A wire network of eight cells at flux 3/8 per square

· 1 2 3
4 5 6 ·
7 8 · ·

Equal digits mark the unit squares of one cell, and thin wires follow the cells' outlines. With f = 3/8 flux quanta per square, bound the lowest eigenvalue λ of (−i d/ds − a)², where a is the vector potential along a wire and junctions are Kirchhoff. In a superconductor, λ sets the Little–Parks shift of Tc.

Bounds are rounded outwards (lower ones down, upper ones up). Percentages come from the printed bounds.

From the picture's lower left corner, the junctions are at A(2, 3), B(3, 3), C(1, 2), D(2, 2), E(3, 2), F(0, 1), G(1, 1), H(2, 1), I(1, 0). A ring of length P whose flux is δ from an integer costs at least (2πδ/P)². Share out each wire's kinetic energy among rings:

cells enclosed | wires | P | flux | level | share | share×level ≥
1 | AC AD CD | 4 | 3/8 | 9π²/256 | 2/5 | 0.138
2 | AB AD BE DE | 4 | 3/8 | 9π²/256 | 2/5 | 0.138
3 | BE BE′ | 4 | 3/8 | 9π²/256 | 1/2 | 0.173
4 | CF CG FG | 4 | 3/8 | 9π²/256 | 1/2 | 0.173
6 | DE DH EH | 4 | 3/8 | 9π²/256 | 2/5 | 0.138
7 | FG FI GI | 4 | 3/8 | 9π²/256 | 1/2 | 0.173
8 | GH GI HI | 4 | 3/8 | 9π²/256 | 1/2 | 0.173
1, 2, 3, 5 | AB AC BE′ CG DE DH GH | 10 | 3/2 | π²/100 | 1/10 | 0.009
1, 2, 3, 6 | AB AC BE′ CD DH EH | 10 | 3/2 | π²/100 | 3/10 | 0.029
1, 2, 5, 6 | AB AC BE CG EH GH | 8 | 3/2 | π²/64 | 1/10 | 0.015
2, 3, 5, 6 | AB AD BE′ CD CG EH GH | 10 | 3/2 | π²/100 | 1/10 | 0.009
4, 5, 7, 8 | CD CF DH FI HI | 8 | 3/2 | π²/64 | 1/5 | 0.030
1, 4, 5, 6, 7, 8 | AC AD CF DE EH FI HI | 12 | 9/4 | π²/576 | 1/10 | 0.001

No wire's shares may exceed 1 in all, and each wire collects share×level from every ring through it. The phase θ is for later.

wire | cells beside it | ℓ | θ = 2πf∫x dy | share used | cost per probability
AB | 2 | 1 | 0 | 1 | 0.138 + 0.009 + 0.029 + 0.015 + 0.009 = 0.200
AC | 1 | 2 | −3π/4 | 1 | 0.138 + 0.009 + 0.029 + 0.015 + 0.001 = 0.192
AD | 1, 2 | 1 | −3π/2 | 1 | 0.138 + 0.138 + 0.009 + 0.001 = 0.286
BE | 2, 3 | 1 | −9π/4 | 1 | 0.138 + 0.173 + 0.015 = 0.326
BE′ | 3 | 3 | −3π | 1 | 0.173 + 0.009 + 0.029 + 0.009 = 0.220
CD | 1, 5 | 1 | 0 | 1 | 0.138 + 0.029 + 0.009 + 0.030 = 0.206
CF | 4 | 2 | 0 | 4/5 | 0.173 + 0.030 + 0.001 = 0.204
CG | 4, 5 | 1 | −3π/4 | 4/5 | 0.173 + 0.009 + 0.015 + 0.009 = 0.206
DE | 2, 6 | 1 | 0 | 1 | 0.138 + 0.138 + 0.009 + 0.001 = 0.286
DH | 5, 6 | 1 | −3π/2 | 1 | 0.138 + 0.009 + 0.029 + 0.030 = 0.206
EH | 6 | 2 | −9π/4 | 1 | 0.138 + 0.029 + 0.015 + 0.009 + 0.001 = 0.192
FG | 4, 7 | 1 | 0 | 1 | 0.173 + 0.173 = 0.346
FI | 7 | 2 | 0 | 4/5 | 0.173 + 0.030 + 0.001 = 0.204
GH | 5, 8 | 1 | 0 | 4/5 | 0.173 + 0.009 + 0.015 + 0.009 = 0.206
GI | 7, 8 | 1 | −3π/4 | 1 | 0.173 + 0.173 = 0.346
HI | 8 | 2 | −3π/2 | 4/5 | 0.173 + 0.030 + 0.001 = 0.204

The cheapest wire bounds the whole, so λ ≥ 0.192, set by AC and EH. From above, London's trial state has constant modulus. If its phase winds (0, 1, 0, 0, 1, 0, 1, 0) times around the cells, its loop currents 2πj obey Kirchhoff's equations, with lengths as resistances and winding − flux as the source:

4j₁ − j₂ − j₅ = −3/8
−j₁ + 4j₂ − j₃ − j₆ = 1 − 3/8
−j₂ + 4j₃ = −3/8
4j₄ − j₅ − j₇ = −3/8
−j₁ − j₄ + 4j₅ − j₆ − j₈ = 1 − 3/8
−j₂ − j₅ + 4j₆ = −3/8
−j₄ + 4j₇ − j₈ = 1 − 3/8
−j₅ − j₇ + 4j₈ = −3/8

Thus j ≈ (−0.03035, 0.12548, −0.06238, −0.02589, 0.12813, −0.03035, 0.14330, −0.02589), and Σj×(right side) ≈ 0.31364. Times 4π², over the total length 23, this gives λ ≤ 0.5384. The windings (0, 1, 0, 0, 1, 0, 0, 0) give the next-lowest value, 0.5492.

Solving on each wire gives an exact count. The levels below k² number Σ⌊kℓ/π⌋ plus the negative pivots of the Hermitian matrix with diagonal Σ cot kℓ and off-diagonals −Σexp(iθ)/sin kℓ.

Here every kℓ is below π, so only the pivots count.

k | pivots, A to I | count
0.656 | 2.86, 1.24, 2.47, 3.00, 1.02, 1.23, 2.56, 0.594, 0.0079 | 0
0.6561 | 2.86, 1.24, 2.47, 3.00, 1.02, 1.23, 2.56, 0.589, −0.00061 | 1

The count gives 0.43033 ≤ λ ≤ 0.43047. The rings reach 45% of that upper bound, and London's exceeds it by 25%.

The three methods at this and other fields:

flux f | rings' bound, best shares | λ | London's bound | windings
1/20 | 0.0137 | 0.0213 to 0.0214 | 0.0215 | (0, 0, 0, 0, 0, 0, 0, 0)
1/10 | 0.0516 | 0.0842 to 0.0843 | 0.0858 | (0, 0, 0, 0, 0, 0, 0, 0)
1/5 | 0.116 | 0.253 to 0.254 | 0.344 | (0, 0, 0, 0, 0, 0, 0, 0)
3/10 | 0.163 | 0.395 to 0.396 | 0.478 | (0, 0, 0, 0, 1, 0, 0, 0)
3/8 | 0.207 | 0.43033 to 0.43047 | 0.539 | (0, 1, 0, 0, 1, 0, 1, 0)
2/5 | 0.219 | 0.430 to 0.431 | 0.525 | (0, 1, 0, 0, 1, 0, 1, 0)
1/2 | 0.341 | 0.476 to 0.477 | 0.578 | (0, 1, 0, 0, 1, 0, 1, 0)